Magnetization steps of spins 1/2 on a polyhedron of 12 triangles and 8 quadrilaterals

All 16 sites have spin s = 1/2. H = Σ J Sᵢ·Sⱼ over 34 bonds:
J = 1 on the path 1–2–…–16, 1–4, 1–7, 1–9, 2–4, 2–10, 3–12, 3–13, 4–6, 5–13, 5–15, 6–15, 7–9, 8–15, 8–16, 9–11, 10–12, 11–16, 12–14, 14–16
Bound the lowest energy E(S) of each total spin. With M the total Sᶻ, which M are provably the ground state's in H − hM?

Bounds on E(S) are rounded outwards (lower ones down, upper ones up), and the largest ε is rounded up. Gaps, steps and percentages come from the printed numbers.

The polarized state has E(8) = 34×0.25 = 8.5. A magnon Σ uᵢS⁻ᵢ lowers this by ε if εuᵢ = Σⱼ J sⱼ(uᵢ − uⱼ). Here Σⱼ J sⱼ is 2 on {1,2,3,5,6,7,8,10,11,13,14,16} and 2.5 on {4,9,12,15}, which leads to ε(ε − 2)(ε − 3)⁴(ε² − 3ε + 7/4)²(ε³ − 6ε² + (41/4)ε − 5)(ε³ − 8ε² + (81/4)ε − 16) = 0. The largest ε is the top root of ε³ − 8ε² + (81/4)ε − 16, just under 3.6715. Magnons are bosons whose hard cores and SᶻSᶻ repulsion (J > 0) only raise the energy, so E(8 − k) ≥ 8.5 − 3.6715k, and ε is the saturation field.

For S = 5, split H − (53/14)M into solvable pieces and their symmetry images, whose minima add up to a lower bound. S(A) sums the spins on the sites A, and a ⊗ b → c gives the sizes of two spins and of their sum. M′ is a piece's own M:
  (1/7) S₁·S₂ − (1/7)M′ is least at 1/2 ⊗ 1/2 → 0: (1/7)×(−3/4) − (1/7)×0 = −3/28; likewise S₁·S₇, S₂·S₃, S₃·S₁₃, S₇·S₈, S₈·S₁₆, S₁₃·S₁₄ and S₁₄·S₁₆
  (6/7) S₂·S₁₀ − (6/7)M′ is least at 1/2 ⊗ 1/2 → 0: (6/7)×(−3/4) − (6/7)×0 = −9/14; likewise S₅·S₁₃, S₆·S₇ and S₁₁·S₁₆
  (2/7) S₁·S(2,7) − (3/7)M′ is least at 1/2 ⊗ 1 → 1/2: (2/7)×(−1) − (3/7)×(1/2) = −1/2; likewise S₃·S(2,13), S₈·S(7,16) and S₁₄·S(13,16)
  (1/14) S₄·S(1,3) − (3/28)M′ is least at 1/2 ⊗ 1 → 1/2: (1/14)×(−1) − (3/28)×(1/2) = −1/8; likewise S₉·S(1,8), S₁₂·S(3,14) and S₁₅·S(8,14)
  (5/14) S₄·S(1,6) − (15/28)M′ is least at 1/2 ⊗ 1 → 1/2: (5/14)×(−1) − (15/28)×(1/2) = −5/8 [8 images]
  (1/4) S(1,2,4)² − (3/4)M′ is least at spin 1/2: (1/4)×(3/4) − (3/4)×(1/2) = −3/16 [8 images]
  (1/4) S(4,5,6)² − (3/4)M′ is least at spin 1/2: (1/4)×(3/4) − (3/4)×(1/2) = −3/16; likewise S(5,6,15)², S(9,10,11)² and S(10,11,12)²
  (1/14) S(1,6)·S(4,7) − (1/7)M′ is least at 1 ⊗ 1 → 1: (1/14)×(−1) − (1/7)×1 = −3/14 [8 images]
  (1/14) S(4,15)·S(5,6) − (1/14)M′ is least at 1 ⊗ 1 → 0: (1/14)×(−2) − (1/14)×0 = −1/7; likewise S(9,12)·S(10,11)
Bonds in several pieces get their full J: 1/2 + 2/7 + 1/7 + 1/14 = 1 on 1–2; 1/2 + 5/14 + 2×1/14 = 1 on 1–4, 4–5; 2×1/2 = 1 on 2–4, 5–6; 6/7 + 2×1/14 = 1 on 2–10 (and bonds equivalent by symmetry). The pieces' fields total 2×3/4 + 2×15/28 + 3/7 + 4×1/7 + 2×3/28 = 53/14 on 1, 3, 8, 14; 6/7 + 2×3/4 + 2×3/7 + 4×1/7 = 53/14 on 2, 7, 13, 16; 3×3/4 + 2×15/28 + 2×1/7 + 3/28 + 1/14 = 53/14 on 4, 9, 12, 15; 6/7 + 2×3/4 + 2×15/28 + 2×1/7 + 1/14 = 53/14 on 5, 6, 10, 11. Subtract the squares' s(s+1) terms, 27/4. The sum is −8×3/28 − 4×9/14 − 4×1/2 − 4×1/8 − 8×5/8 − 8×3/16 − 4×3/16 − 8×3/14 − 2×1/7 − 27/4 = −307/14, so at M = S, E(S) ≥ −307/14 + (53/14)S.

A moment bound minimizes ⟨H⟩ requiring only ⟨O†O⟩ ≥ 0 for spin polynomials O of a given degree, and that S² acts as S(S+1) in the moments used. From degree 2 it also uses two facts about a sector's lowest state: ⟨[H, Sᵢ·Sⱼ×Sₖ]⟩ = 0, and ⟨[O, [H, O]]⟩ ≥ 0 for O = Σ c Sᵢ·Sⱼ. At S = 5 the sizes are 23 (<0.1 s) and 772 (2 s) moments. Certified bounds on E(S), with the pieces retuned for each S:
S | multiplets | magnons ≥ | pieces ≥ | degree 1 ≥ | degree 2 ≥ | trial ≤
7 | 15 | 4.828 | 4.666 | −4.883 | 4.802 | 4.829
6 | 104 | 1.157 | 0.833 | −7.859 | 1.269 | 1.423
5 | 440 | −2.515 | −3.000 | −10.375 | −1.805 | −1.564
4 | 1260 | −6.186 | −6.643 | −12.444 | −4.304 | −4.002
3 | 2548 | −9.858 | −9.500 | −14.080 | −6.286 | −5.934
2 | 3640 | −13.529 | −10.500 | −15.295 | −7.780 | −7.458
1 | 3432 | −17.201 | −11.500 | −16.100 | −8.767 | −8.529
0 | 1430 | −20.872 | −11.500 | −16.501 | −9.224 | −9.092

Relative to the spectrum's width, about 8.5 + 9.092 = 17.592, the worst gaps to the trial energies are 67% for magnons (at S = 0), 20% for pieces (at S = 3), 55% for degree 1 (at S = 7) and 2.0% for degree 2 (at S = 3).

M = S is lowest wherever its trial energy − hS is below the lower bound − hS′ of every other spin S′. That proves these steps below saturation:
  M = 0 between h = 0 and −8.767 + 9.092 = 0.325
  M = 1 between h = −8.529 + 9.224 = 0.695 and −7.78 + 8.529 = 0.749
  M = 5 between h = −1.564 + 4.304 = 2.74 and 1.269 + 1.564 = 2.833
  M = 6 between h = 1.423 + 1.805 = 3.228 and 4.828 − 1.423 = 3.405
  M = 7 between h = 4.829 − 1.269 = 3.56 and 8.5 − 4.829 = 3.671
The widest of these, at M = 0, spans 8.9% of the saturation field. The table leaves M = 2, 3 and 4 undecided.